Casimir bounds for a Heisenberg magnet on two tetrahedra that share an edge

Site i has spin sᵢ and spin vector Sᵢ (ħ = 1). Enclose the lowest eigenvalue E₀ of
  (a) H = 2S₁·S₂ + S₁·S₃ + S₁·S₄ + S₂·S₃ + S₂·S₄ + 2S₃·S₄ + S₃·S₅ + S₃·S₆ + S₄·S₅ + S₄·S₆ + 2S₅·S₆, with spin 1/2 on sites 1, 2, 5 and 6; 3/2 on sites 3 and 4
  (b) H = S₁·S₂ + S₁·S₃ + S₁·S₄ + S₂·S₃ + S₂·S₄ + S₃·S₄ + S₃·S₅ + S₃·S₆ + S₄·S₅ + S₄·S₆ + S₅·S₆, with spin 1 on sites 1, 2, 5 and 6; 3/2 on sites 3 and 4
  (c) H = 3S₁·S₂ + 3S₁·S₃ + 2S₁·S₄ + 2S₂·S₃ + 3S₂·S₄ − S₃·S₄ − S₃·S₅ + 3S₃·S₆ − S₄·S₅ + 3S₄·S₆ + 3S₅·S₆, with all spins 3/2

(a) Giving each term its own lowest eigenvalue, E₀ ≥ −41/2. Larger blocks can do better, and the addition of angular momenta solves some of them.

If the spins of two groups of sites add up to p ≥ q, the scalar product of their spin vectors is at least −q(p + 1). Allowing stars (a site with some of its neighbours), write H as the sum of the left sides in
  2S₁·S₂ ≥ −2·(1/2)·(3/2) = −3/2
  2S₅·S₆ ≥ −3/2
  S₃·(S₁ + S₂ + S₄ + S₅ + S₆) ≥ −(3/2)·(9/2) = −27/4
  S₄·(S₁ + S₂ + S₃ + S₅ + S₆) ≥ −27/4
The shared terms add up: 1 + 1 = 2 for S₃·S₄. So E₀ ≥ −33/2 = −16.5.

Over all pairs of a group with total spin S, Σ Sᵢ·Sⱼ = [S(S+1) − Σ sᵢ(sᵢ+1)]/2. Allowing fully connected groups, write H as the sum of the left sides in
  S₁·S₂ ≥ −(1/2)·(3/2) = −3/4
  S₅·S₆ ≥ −3/4
  S₁·S₂ + S₁·S₃ + S₁·S₄ + S₂·S₃ + S₂·S₄ + S₃·S₄ ≥ (0 − 2·(3/4) − 2·(15/4))/2 = −9/2
  S₃·S₄ + S₃·S₅ + S₃·S₆ + S₄·S₅ + S₄·S₆ + S₅·S₆ ≥ (0 − 2·(15/4) − 2·(3/4))/2 = −9/2
Here 1 + 1 = 2 for S₁·S₂, S₅·S₆, S₃·S₄. So E₀ ≥ −21/2 = −10.5.

For an upper bound, take the state with
  the singlets S₁·S₂ = S₅·S₆ = −3/4, S₃·S₄ = −15/4
A bond between separate factors of the state gives ⟨Sᵢᶻ⟩⟨Sⱼᶻ⟩. This gives ⟨H⟩ = 2·(−3/4) + 2·(−15/4) + 2·(−3/4) = −21/2 = −10.5. The bounds meet, so E₀ = −21/2 = −10.5.

(b) Term by term, E₀ ≥ −111/4.

Allowing stars, write H as the sum of the left sides in
  (1/2)S₁·(S₂ + S₃ + S₄) ≥ −(1/2)·1·5 = −5/2
  (1/2)S₂·(S₁ + S₃ + S₄) ≥ −5/2
  (1/2)S₃·(S₁ + S₂ + S₄ + S₅ + S₆) ≥ −(1/2)·(3/2)·(13/2) = −39/8
  (1/2)S₄·(S₁ + S₂ + S₃ + S₅ + S₆) ≥ −39/8
  (1/2)S₅·(S₃ + S₄ + S₆) ≥ −5/2
  (1/2)S₆·(S₃ + S₄ + S₅) ≥ −5/2
Here 1/2 + 1/2 = 1 for S₁·S₂, S₁·S₃, S₁·S₄, S₂·S₃, S₂·S₄, S₃·S₄, S₃·S₅, S₃·S₆, S₄·S₅, S₄·S₆, S₅·S₆. So E₀ ≥ −79/4 = −19.75.

Allowing fully connected groups, write H as the sum of the left sides in
  (1/2)S₃·(S₁ + S₂ + S₅ + S₆) ≥ −(1/2)·(3/2)·5 = −15/4
  (1/2)[S₁·S₂ + S₁·S₃ + S₁·S₄ + S₂·S₃ + S₂·S₄ + S₃·S₄] ≥ (1/2)(0 − 2·2 − 2·(15/4))/2 = −23/8
  (1/2)[S₁·S₂ + S₁·S₄ + S₂·S₄] ≥ (1/2)(3/4 − 2·2 − 15/4)/2 = −7/4
  (1/2)[S₃·S₄ + S₃·S₅ + S₃·S₆ + S₄·S₅ + S₄·S₆ + S₅·S₆] ≥ (1/2)(0 − 2·(15/4) − 2·2)/2 = −23/8
  (1/2)[S₄·S₅ + S₄·S₆ + S₅·S₆] ≥ (1/2)(3/4 − 15/4 − 2·2)/2 = −7/4
Here 1/2 + 1/2 = 1 for S₁·S₃, S₂·S₃, S₃·S₅, S₃·S₆, S₁·S₂, S₁·S₄, S₂·S₄, S₃·S₄, S₄·S₅, S₄·S₆, S₅·S₆. So E₀ ≥ −13. Allowing bipartite blocks (two groups with every bond between them) gains nothing.

For an upper bound, take the state with
  S₃ + S₄ (spin 3) and S₁ + S₂ + S₅ + S₆ (spin 4) coupled to spin 1 up, with scalar product −15 and ⟨S₁ᶻ⟩ = ⟨S₂ᶻ⟩ = ⟨S₅ᶻ⟩ = ⟨S₆ᶻ⟩ = 5/8, ⟨S₃ᶻ⟩ = ⟨S₄ᶻ⟩ = −3/4
In a group of sites at its largest spin p, Sᵢ acts as sᵢ/p times the group's spin, and an inner bond gives sᵢsⱼ. The moments follow from a rule: if spins p and q are coupled to total spin S with Sᶻ = S, the first has the mean z component [S(S+1) + p(p+1) − q(q+1)]/(2S + 2). This gives ⟨H⟩ = 1 − 15/8 − 15/8 − 15/8 − 15/8 + 9/4 − 15/8 − 15/8 − 15/8 − 15/8 + 1 = −43/4 = −10.75.

Hence −13 ≤ E₀ ≤ −10.75, a gap of 21% of the trial energy's depth below the spectrum's mean (at 0). Numerically (uncertified) E₀ ≈ −10.7500, so the lower bound has all of the slack.

(c) Term by term, E₀ ≥ −357/4.

Allowing stars, write H as the sum of the left sides in
  −S₃·S₄ ≥ −9/4
  −S₃·S₅ ≥ −9/4
  −S₄·S₅ ≥ −9/4
  S₁·S₃ ≥ −(3/2)·(5/2) = −15/4
  S₂·S₄ ≥ −15/4
  (1/2)S₅·S₆ ≥ −(1/2)·(3/2)·(5/2) = −15/8
  (3/2)S₁·(S₂ + S₃ + S₄) ≥ −(3/2)·(3/2)·(11/2) = −99/8
  (3/2)S₂·(S₁ + S₃ + S₄) ≥ −99/8
  (1/2)S₃·(S₁ + S₂ + S₆) ≥ −(1/2)·(3/2)·(11/2) = −33/8
  (1/2)S₄·(S₁ + S₂ + S₆) ≥ −33/8
  (5/2)S₆·(S₃ + S₄ + S₅) ≥ −(5/2)·(3/2)·(11/2) = −165/8
Here 1 + 3/2 + 1/2 = 3 for S₁·S₃, S₂·S₄; 1/2 + 5/2 = 3 for S₅·S₆, S₃·S₆, S₄·S₆; 3/2 + 3/2 = 3 for S₁·S₂; 3/2 + 1/2 = 2 for S₁·S₄, S₂·S₃. So E₀ ≥ −279/4 = −69.75.

Allowing fully connected groups, write H as the sum of the left sides in
  2(−S₃·S₄) ≥ −9/2
  −S₃·S₅ ≥ −9/4
  −S₄·S₅ ≥ −9/4
  S₁·S₃ ≥ −15/4
  S₂·S₄ ≥ −15/4
  3S₆·(S₃ + S₄ + S₅) ≥ −3·(3/2)·(11/2) = −99/4
  S₁·S₂ + S₁·S₃ + S₂·S₃ ≥ (3/4 − 3·(15/4))/2 = −21/4
  S₁·S₂ + S₁·S₃ + S₁·S₄ + S₂·S₃ + S₂·S₄ + S₃·S₄ ≥ (0 − 4·(15/4))/2 = −15/2
  S₁·S₂ + S₁·S₄ + S₂·S₄ ≥ −21/4
Here −2 + 1 = −1 for S₃·S₄; 1 + 1 + 1 = 3 for S₁·S₃, S₂·S₄, S₁·S₂; 1 + 1 = 2 for S₂·S₃, S₁·S₄. So E₀ ≥ −237/4 = −59.25. Allowing bipartite blocks gains nothing.

For an upper bound, take the state with
  S₃ + S₄ + S₅ (spin 9/2) and S₁ + S₂ + S₆ (spin 9/2) coupled to spin 0, with scalar product −99/4
This gives ⟨H⟩ = 3·(9/4) + 3·(−11/4) + 2·(−11/4) + 2·(−11/4) + 3·(−11/4) − 9/4 − 9/4 + 3·(−11/4) − 9/4 + 3·(−11/4) + 3·(−11/4) = −209/4 = −52.25.

Hence −59.25 ≤ E₀ ≤ −52.25, a gap of 13% of the trial energy's depth below the spectrum's mean (at 0). Numerically E₀ ≈ −52.9128, so the lower bound has 91% of the slack.